The 4fπ level of LiH³⁺ at R = 12 bohr

An electron in ℝ³ has H = −½Δ − 3/r_A − 1/r_B in atomic units, with A and B fixed 12 apart. In ξ = (r_A+r_B)/12 and η = (r_B−r_A)/12, 4fπ has axial angular momentum m = 1, no node in ξ and 2 nodes in η. We enclose the 4fπ eigenvalue E.

Bounds are rounded outwards (lower ones down, upper ones up). Gaps and percentages come from the printed numbers, unless stated otherwise.

At R = 0 the level is the 4f state of charge 4, at −1/2. 2pπ, 3dπ and 4fπ never cross, so at large R they end at −9/8 (n = 2 on A), −1/2 (n = 3 on A) and −9/32 (n = 4 on A), 4fπ with parabolic numbers n₁ = 0, n₂ = 2. The multipole series −9/32 − 1/R − 4/R² − 8/R³ estimates −0.3970, without proof.

With E = −(1/72)p², 2r_Ar_B(H−E) splits into
X = −∂(ξ²−1)∂ + 1/(ξ²−1) + p²(ξ²−1) − 48ξ on ξ > 1 and Y = −∂(1−η²)∂ + 1/(1−η²) + p²(1−η²) − 24η on |η| < 1.
Let α be X's lowest eigenvalue, and β Y's third. Both grow with p, and they cancel at the p of 4fπ. So any p and λ with α ≥ λ ≥ −β prove E ≥ −(1/72)p², and the reverse inequalities prove the reverse.

For a lower bound take p = 5.43 and λ = −34.1, and put ν = 48/2p = 800/181 and x = 10.86(ξ−1). Expand in Laguerre functions, f = √x e^(−x/2) Σ cₖLₖ⁽¹⁾(x), whose squared norms go as the binomials C(k+1,1). X is the diagonal 21.72(k+1) − ν(ν−1) − 48, plus D†D with D = x d/dx + x/2 − 619/181, minus 5.43/(x+21.72). D†D is a sum of squares that link neighbouring k. The last term is −1/4 plus more squares, since f²x/(x+21.72) is the minimum of (f−d)² + xd²/21.72 over a second series d with coefficients dₖ. Dropping the squares that reach k ≥ 3 can only lower X + 34.1. It leaves a diagonal tail ≥ 57.6 and this form, exact in the proof and rounded here:
−7.546c₀² + 28.35c₁² + 107.7c₂² + (2.920c₀ + 2c₁)² + 2(1.920c₁ + 3c₂)² + 0.25(c₀ − d₀)² + 0.5(c₁ − d₁)² + 0.75(c₂ − d₂)² + 0.02302(d₀ − d₁)² + 0.06906(d₁ − d₂)².
Gaussian elimination, here and below on the exact form, gives the pivots 0.273 (d₀), 1.00 (c₀), 0.590 (d₁), 5.92 (c₁), 0.811 (d₂), 103 (c₂). Each negative one counts an eigenvalue under λ, and with no negative pivot, α ≥ −34.1.

On series Σ (2l+1)uₗPₗ⁽¹⁾(η) of associated Legendre functions, Y − 34.1 has the form Σ C(l+1,2)[(2l+1)(l²+l−58.1)uₗ² + 24(l+2)(uₗ−uₗ₊₁)² + 29.4849(l+2)(l+3)(uₗ−uₗ₊₂)²/(2l+3)]. Dropping the squares that reach l ≥ 11 leaves a tail ≥ 73.9 and this symmetric 10×10 band matrix:
l | diagonal | to l+1 | to l+2 | pivot
1 | −25.54 | −72 | −70.76 | −25.5
2 | −168.8 | −288 | −252.7 | 34.2
3 | −267.7 | −720 | −589.7 | −300
4 | 109.5 | −1440 | −1126 | 4522
5 | 1818 | −2520 | −1905 | 2627
6 | 6255 | −4032 | −2972 | 4120
7 | 15474 | −6048 | −4371 | 6392
8 | 32312 | −8640 | −6145 | 14172
9 | 52165 | −11880 | – | 32105
10 | 77970 | – | – | 64501
With 2 negative pivots, β ≥ 34.1 and E ≥ −(1/72)(5.43)² ≥ −0.4096.

For an upper bound keep every square, but set the coefficients with k ≥ 3 or l ≥ 11 to zero, which can only raise α and β. At p = 5.4, λ = −34.1 and ν = 40/9, X + 34.1 gives
−7.859c₀² + 27.48c₁² + 106.0c₂² + (2.944c₀ + 2c₁)² + 2(1.944c₁ + 3c₂)² + 3(0.9444c₂)² + 0.25(c₀ − d₀)² + 0.5(c₁ − d₁)² + 0.75(c₂ − d₂)² + 0.02315(d₀ − d₁)² + 0.06944(d₁ − d₂)² + 0.1389d₂²,
which is about −1.4 at (d₀, c₀, d₁, c₁, d₂, c₂) = (5, 6, −1, −1, 0, 0), so α < −34.1. Y − 34.1 gives Σ C(l+1,2)[(2l+1)(l²+l−58.1)uₗ² + 24(l+2)(uₗ−uₗ₊₁)² + 29.16(l+2)(l+3)(uₗ−uₗ₊₂)²/(2l+3)]:
l | diagonal | to l+1 | to l+2 | pivot
1 | −26.32 | −72 | −69.98 | −26.3
2 | −171.6 | −288 | −249.9 | 25.4
3 | −275.0 | −720 | −583.2 | −455
4 | 94.32 | −1440 | −1113 | 3754
5 | 1791 | −2520 | −1884 | 2408
6 | 6209 | −4032 | −2939 | 3658
7 | 15405 | −6048 | −4323 | 4601
8 | 32212 | −8640 | −6078 | 4767
9 | 60365 | −11880 | – | −17310
10 | 104620 | – | – | 170759
With 3 negative pivots, β < 34.1 and E < −0.4050.

Keeping N Laguerre and L Legendre terms, and tuning p, gives these bounds on E. The spreads are the distances between the two bounds on α, and on β, at the true p.
N | L | α spread | β spread | lower | upper | gap/(−E) | time
0 | 0 | – | – | −3.25 | none | – | 7 ms
2 | 4 | 0.2 | 23 | −0.991 | −0.371 | 153% | 9 ms
2 | 6 | 0.2 | 4 | −0.462 | −0.395 | 16% | 9 ms
2 | 8 | 0.2 | 1 | −0.418 | −0.404 | 3.4% | 8 ms
3 | 10 | 0.0005 | 0.02 | −0.40632 | −0.40608 | 0.059% | 9 ms
3 | 12 | 0.0005 | 0.0002 | −0.4061076 | −0.4061002 | 0.0018% | 8 ms
4 | 14 | 5×10⁻⁹ | 7×10⁻⁷ | −0.4061012931 | −0.4061012852 | 1.9×10⁻⁶% | 10 ms
The first row, with no squares, solves 4p + 24/p − 576/p² = 60.25. With long cuts but one whole group of squares omitted, the bound is −1.29 without p²(1−η²) (218% too low), −0.740 without 24(1−η) (82% too low), −0.475 without D†D (17% too low) and −0.40639 without the differences of the dₖ (0.071% too low). The estimate −0.3970 was 2.2% too high.

Uncertified, the eigenfunctions of X and Y for 4fπ have ⟨ξ⟩ = 1.250, ⟨ξ²⟩ = 1.591, ⟨η⟩ = −0.032 and ⟨η²⟩ = 0.273. So ⟨1/r_A⟩ = (1/6)(1.250 − 0.032)/(1.591 − 0.273) = 0.154, ⟨1/r_B⟩ = (1/6)(1.250 + 0.032)/(1.591 − 0.273) = 0.162. Their unrounded values give ⟨−½Δ⟩ = 0.218 and, by the virial theorem, dE/dR = 0.016.

Going through the united atom's n = 4 shell, cuts that reach a gap of 0.01% before rounding give:
level | ξ, η nodes | p | N | L | E
4sσ | 3, 0 | 4.9 | 5 | 9 | [−0.33711, −0.33708]
4pσ | 2, 1 | 5.0 | 5 | 11 | [−0.34989, −0.34988]
4pπ | 2, 0 | 5.0 | 5 | 9 | [−0.34267, −0.34265]
4dσ | 1, 2 | 5.2 | 4 | 12 | [−0.37570, −0.37568]
4dπ | 1, 1 | 5.1 | 4 | 10 | [−0.35978, −0.35973]
4dδ | 1, 0 | 5.0 | 4 | 9 | [−0.34978, −0.34976]
4fσ | 0, 3 | 6.6 | 3 | 13 | [−0.61180, −0.61176]
4fπ | 0, 2 | 5.4 | 3 | 11 | [−0.40613, −0.40609]
4fδ | 0, 1 | 5.2 | 3 | 10 | [−0.37357, −0.37354]
4fφ | 0, 0 | 5.1 | 3 | 8 | [−0.35898, −0.35894]
This proves 4fσ < 4fπ < 4dσ < 4fδ < 4dπ < 4fφ < 4pσ < 4dδ < 4pπ < 4sσ.